Interpolating in the repulsion: masses 5/4, 1 and ∞ and charges −1, −1.1 and 1

In the 3D continuum (ħ = 1), three particles with masses 5/4, 1 and ∞ and charges −1, −1.1 and 1 have
H = 0.4p₁² + p₂²/2 + 1.1/r₁₂ − 1/r₁₃ − 1.1/r₂₃.
E is the bottom of the spectrum, with particle 3 fixed.

Final and intermediate bounds are rounded outwards (lower ones down, upper ones up), with their coefficients rounded in the safe direction. Gaps come from the printed bounds.

1. Bazley's bound. Without 1.1/r₁₂ the ground state is exp(−5r₁₃/4 − 1.1r₂₃), at −5/8 − 0.605 = −1.23, and the next level is 0.45375 higher. That alone gives E ≥ −1.23. The bare ground state has ⟨r₁₂⟩ = 3/(5/2) + 3/2.2 − (3·(5/4)² + 7·(5/4)·1.1 + 3·1.1²)/(2·2.35³) ≤ 1.873, so by Cauchy–Schwarz 1.1/r₁₂ is at least 1.1/1.873 times its projector. That lifts this one state and leaves the next level where it is.
E ≥ −1.23 + min(1.1/1.873, 0.45375) ≥ −0.7763. Let E(c) be the energy with c/r₁₂ as the repulsion. The same value −0.77625 already bounds E(0.850), since 0.45375·1.873 ≤ 0.850, so the rest of the repulsion has gone unused.

2. A coupling at which nothing binds. Below the threshold, the deeper atom's energy, E(c) would be an eigenvalue (HVZ theorem), with an eigenfunction ψ. Following Lieb, take the inner product of its equation with r₁₃ψ. The p₁² term is positive by Hardy's inequality, particle 2's atom minus E(c) is positive, and particle 1's attraction gives minus its coupling. Adding the same for r₂₃ψ, c⟨(r₁₃ + r₂₃)/r₁₂⟩ is less than the sum of the attractive couplings, and it is at least c by the triangle inequality. At c = 1 + 1.1 = 2.1 no eigenvalue can lie below the threshold, so E(2.1) = −5/8.

3. Chords. E(c) is an infimum of linear functions, so it lies above its chords. More is true: after the best dilation a state has √(−⟨H⟩) = (net attraction)/(2√(kinetic energy)), which is linear in c, so their supremum √(−E) is convex and lies below its chords.
On the chord from c = 0 to 2.1, E = E(1.1) gives the far end the weight 1.1/2.1 = 11/21:
E ≥ −(10/21)·1.23 − (11/21)·(5/8) = −767/840 ≥ −0.9131,
E ≥ −((10/21)·√1.23 + (11/21)·√(5/8))² ≥ −0.8878.
On the chord from c = 0.850 to 2.1, E = E(1.1) gives the far end the weight (1.1 − 0.850)/(2.1 − 0.850) = 1/5:
E ≥ −(4/5)·0.77625 − (1/5)·(5/8) = −0.746,
E ≥ −((4/5)·√0.77625 + (1/5)·√(5/8))² ≥ −0.7447.

4. A trial state. Any state's mean energy bounds E from above. Put r₁₂ = x + y, r₁₃ = x + z, r₂₃ = y + z, with volume r₁₂r₁₃r₂₃ dx dy dz. For the weight exp(−αx − βy − γz), let Π = αβγ. In units of 1/Π³, the overlap (the integral of 1) is 2(α + β + γ)(αβ + αγ + βγ) − 4Π, and the integral of 1/r₁₂ is 2α²β² + (α + β + γ)Π. By parts, ψ = e^(−F) has ⟨p²⟩ = ⟨∇²F⟩/2. Between two exponentials with exponents a, b and a′, b′ at a particle, its p² gives (a + b)(a′ + b′) − (ab′ + a′b)(1 − cos θ), with θ the angle there, and the integral of 1 − cos θ₁ is 4α²(β + γ). Take ψ = φ + 2χ/3, with φ = exp(2r₁₂ − 6r₁₃ − 10r₂₃) and χ = exp(r₁₂ − 10r₁₃ − 3r₂₃).
φ² has (α, β, γ) = (8, 16, 32), Π = 4096 and overlap 2·56·896 − 4·4096 = 83968. 1/r₁₂ gives 2·128² + 229376 = 262144, 1/r₁₃ gives 2·256² + 229376 = 360448 and 1/r₂₃ gives 2·512² + 229376 = 753664.
Then p₁² gives −2·262144 + 6·360448 = 1638400 and p₂² gives −2·262144 + 10·753664 = 7012352. The kinetic energy is 0.4·1638400 + (1/2)·7012352 = 4161536 and the net attraction is −1.1·262144 + 360448 + 1.1·753664 = 901120.
φχ has (α, β, γ) = (13, 10, 29), Π = 3770 and overlap 2·52·797 − 4·3770 = 67808. 1/r₁₂ gives 2·130² + 196040 = 229840, 1/r₁₃ gives 2·377² + 196040 = 480298 and 1/r₂₃ gives 2·290² + 196040 = 364240. The three 1 − cos θ give 26364, 16800 and 77372.
Then p₁² gives 36·67808 + 26·26364 = 3126552 and p₂² gives 16·67808 + 16·16800 = 1353728. The kinetic energy is 0.4·3126552 + (1/2)·1353728 = 1927484.8 and the net attraction is −1.1·229840 + 480298 + 1.1·364240 = 628138.
χ² has (α, β, γ) = (18, 4, 26), Π = 1872 and overlap 2·48·644 − 4·1872 = 54336. 1/r₁₂ gives 2·72² + 89856 = 100224, 1/r₁₃ gives 2·468² + 89856 = 527904 and 1/r₂₃ gives 2·104² + 89856 = 111488.
Then p₁² gives −100224 + 10·527904 = 5178816 and p₂² gives −100224 + 3·111488 = 234240. The kinetic energy is 0.4·5178816 + (1/2)·234240 = 2188646.4 and the net attraction is −1.1·100224 + 527904 + 1.1·111488 = 540294.4.
Relative to φ², the other two have the weights (4/3)·(2048/1885)³ ≈ 1.709994 and (4/9)·(256/117)³ ≈ 4.655644. The sums are about 452888 for the norm, 17647100 for the kinetic energy and 4490650 for the attraction.
Multiplying the exponents by λ gives ⟨H⟩ ≤ 38.966λ² − 9.9155λ. At λ ≈ 0.1272, E ≤ −9.9155²/(4·38.966) ≤ −0.6307.

Result: −0.7447 ≤ E ≤ −0.6307. Relative to the threshold's magnitude, 5/8, the gaps are 95.9% (no repulsion), 23.3% (Bazley), 45.2% (chord from 0), 41.1% (its square-root form), 18.4% (chord from 0.850) and 18.2% (square-root chord from 0.850). A large basis gives −0.6356 (uncertified), 0.1091 above the lower bound and 0.0049 below the upper. The last particle's binding energy is between 0.0057 and 0.1197.